Weighted Anderson clusters for a spin-½ Heisenberg strip with five sites, one pentagon and one hexagon per cell

Each cell n ∈ ℤ has spins aₙ, bₙ, cₙ, dₙ and fₙ of length ½ (ħ = 1), and

H = Σₙ [0.75 aₙ·bₙ + aₙ·cₙ + aₙ·dₙ + bₙ·fₙ + cₙ·aₙ₊₁ + dₙ·bₙ₊₁ + fₙ·cₙ₊₁].

Bound the ground-state energy per cell, e, by sharing each coupling among its copies in a finite cluster, equally and then optimally.

Gaps come from the printed, rounded bounds.

If the translates of K add up to H, then e is at least K's lowest level. All bounds are verified and rounded outwards. On the consecutive sites a₁, b₁, c₁, d₁, f₁, a₂, b₂, c₂ (written a₁…c₂), equal shares give

K = (3/8) (a₁·b₁ + a₂·b₂) + (1/2) (a₁·c₁ + a₂·c₂) + a₁·d₁ + b₁·f₁ + c₁·a₂ + d₁·b₂ + f₁·c₂.

The sectors of K begin at −2.9952 for total spin 0 (14 multiplets), −2.784 for 1 (28), −1.571 for 2 (20), −0.003 for 3 (7) and 1.6875 for 4 (1). So e ≥ −2.996.

The lowest multiplet has ⟨a₁·b₁⟩ = −0.44 and ⟨a₂·b₂⟩ = 0.05. To first order, moving part of a positive coupling to a copy with a higher mean raises the level. Optimizing and rounding gives

K = 0.75 a₂·b₂ + 0.75 a₁·c₁ + 0.25 a₂·c₂ + a₁·d₁ + b₁·f₁ + c₁·a₂ + d₁·b₂ + f₁·c₂.

The sectors of K begin at −2.846 for total spin 0, −2.826 for 1, −1.544 for 2, −0.017 for 3 and 1.6875 for 4. So e ≥ −2.846. This cluster's −2.835 in the table below uses the shares before rounding.

Matrix-product states of bond dimension χ give e ≤ −1.697 (χ = 2), −2.039 (χ = 4), −2.231 (χ = 8), −2.282 (χ = 16), −2.351 (χ = 32) and −2.359 (χ = 48). For 12 of the 29 clusters tried, picked by their results, the table has the lower bound with equal shares, that level's total spin, and the bound with optimized shares. A gap is the distance to −2.359 as a fraction of |e| ≈ 2.359.

cluster | spins | states | equal shares | total spin | gap | optimized | gap | time
a₁…c₂ | 8 | 256 | −2.996 | 0 | 27% | −2.835 | 20% | 0.05 s
b₁…d₂ | 8 | 256 | −2.992 | 1 | 27% | −2.992 | 27% | 0.01 s
c₁…f₂ | 8 | 256 | −2.959 | 0 | 25% | −2.959 | 25% | 0.01 s
d₁…a₃ | 8 | 256 | −2.920 | 1 | 24% | −2.920 | 24% | 0.01 s
f₁…b₃ | 8 | 256 | −2.910 | 1 | 23% | −2.897 | 23% | 0.03 s
f₁…c₃ | 9 | 512 | −2.878 | ½ | 22% | −2.761 | 17% | 0.06 s
d₁…c₃ | 10 | 1024 | −2.801 | 0 | 19% | −2.706 | 15% | 0.1 s
b₁…b₃ | 11 | 2048 | −2.642 | ½ | 12% | −2.637 | 12% | 0.1 s
f₁…f₃ | 11 | 2048 | −2.728 | ½ | 16% | −2.642 | 12% | 0.1 s
a₁…b₃ | 12 | 4096 | −2.743 | 0 | 16% | −2.608 | 11% | 0.2 s
a₁…c₃ | 13 | 8192 | −2.675 | ½ | 13% | −2.544 | 7.8% | 0.4 s
f₁…c₄ | 14 | 16384 | −2.692 | 0 | 14% | −2.506 | 6.2% | 1 s

So −2.506 ≤ e ≤ −2.359. The lower bound comes from the row f₁…c₄, by a separate certificate that is not printed. The cluster b₁…d₂, which cuts a₁·b₁, a₁·c₁, a₁·d₁, d₀·b₁, f₀·c₁ on the left and b₂·f₂, c₂·a₃, d₂·b₃ on the right, leaves an optimized gap of 0.633, which is 1.3 times the 0.476 of a₁…c₂, which cuts c₀·a₁, d₀·b₁, f₀·c₁ on the left and a₂·d₂, b₂·f₂, c₂·a₃ on the right. On f₁…f₃ optimizing gains 0.086. With the rest kept equal, reweighting aₙ·bₙ alone recovers 89% of the unrounded gain; aₙ·cₙ, aₙ·dₙ, bₙ·fₙ and fₙ·cₙ₊₁ alone, 41% (separate gains need not add up).

On f₁…c₄, the rounded shares below, listed from left to right, prove e ≥ −2.508. This cluster's −2.506 in the table above uses the shares before rounding. At the optimum, some state of the lowest level gives all copies of a term one mean. The means are uncertified.

term | copies' means at equal shares | new shares | common mean at the optimum | trial state
aₙ·bₙ | −0.11, −0.22, 0.02 | 0.08, 0.52, 0.15 | −0.098 | −0.098
aₙ·cₙ | −0.11, −0.34, −0.46 | 0.37, 0.54, 0.09 | −0.267 | −0.312
aₙ·dₙ | −0.67, −0.22 | 0.42, 0.58 | −0.427 | −0.399
bₙ·fₙ | −0.70, −0.58 | 0.17, 0.83 | −0.498 | −0.445
cₙ·aₙ₊₁ | −0.37, −0.49 | 0.67, 0.33 | −0.395 | −0.282
dₙ·bₙ₊₁ | −0.20, −0.69 | 0.76, 0.24 | −0.423 | −0.424
fₙ·cₙ₊₁ | −0.57, −0.17, −0.31 | 0.25, 0.37, 0.38 | −0.422 | −0.425

Periodic rings have the uncertified energies per cell −2.4188 for 2 cells (inside [−2.506, −2.359]) and −2.2546 for 3 (above).

With coupling J on aₙ·cₙ, aₙ·dₙ, bₙ·fₙ, cₙ·aₙ₊₁, dₙ·bₙ₊₁ and fₙ·cₙ₊₁, the cluster a₁…c₂ has these rounded best shares. The upper bounds use χ ≤ 16.

J | equal-share bound | shares of aₙ·bₙ | aₙ·cₙ | e ≥ | e ≤
0.25 | −0.957 | 0.25, 0.5 | 0.15, 0.1 | −0.923 | −0.847
0.5 | −1.595 | 0.15, 0.6 | 0.35, 0.15 | −1.504 | −1.270
1.5 | −4.428 | −0.1, 0.85 | 1, 0.5 | −4.241 | −3.439
2 | −5.869 | −0.25, 1 | 1.25, 0.75 | −5.638 | −4.575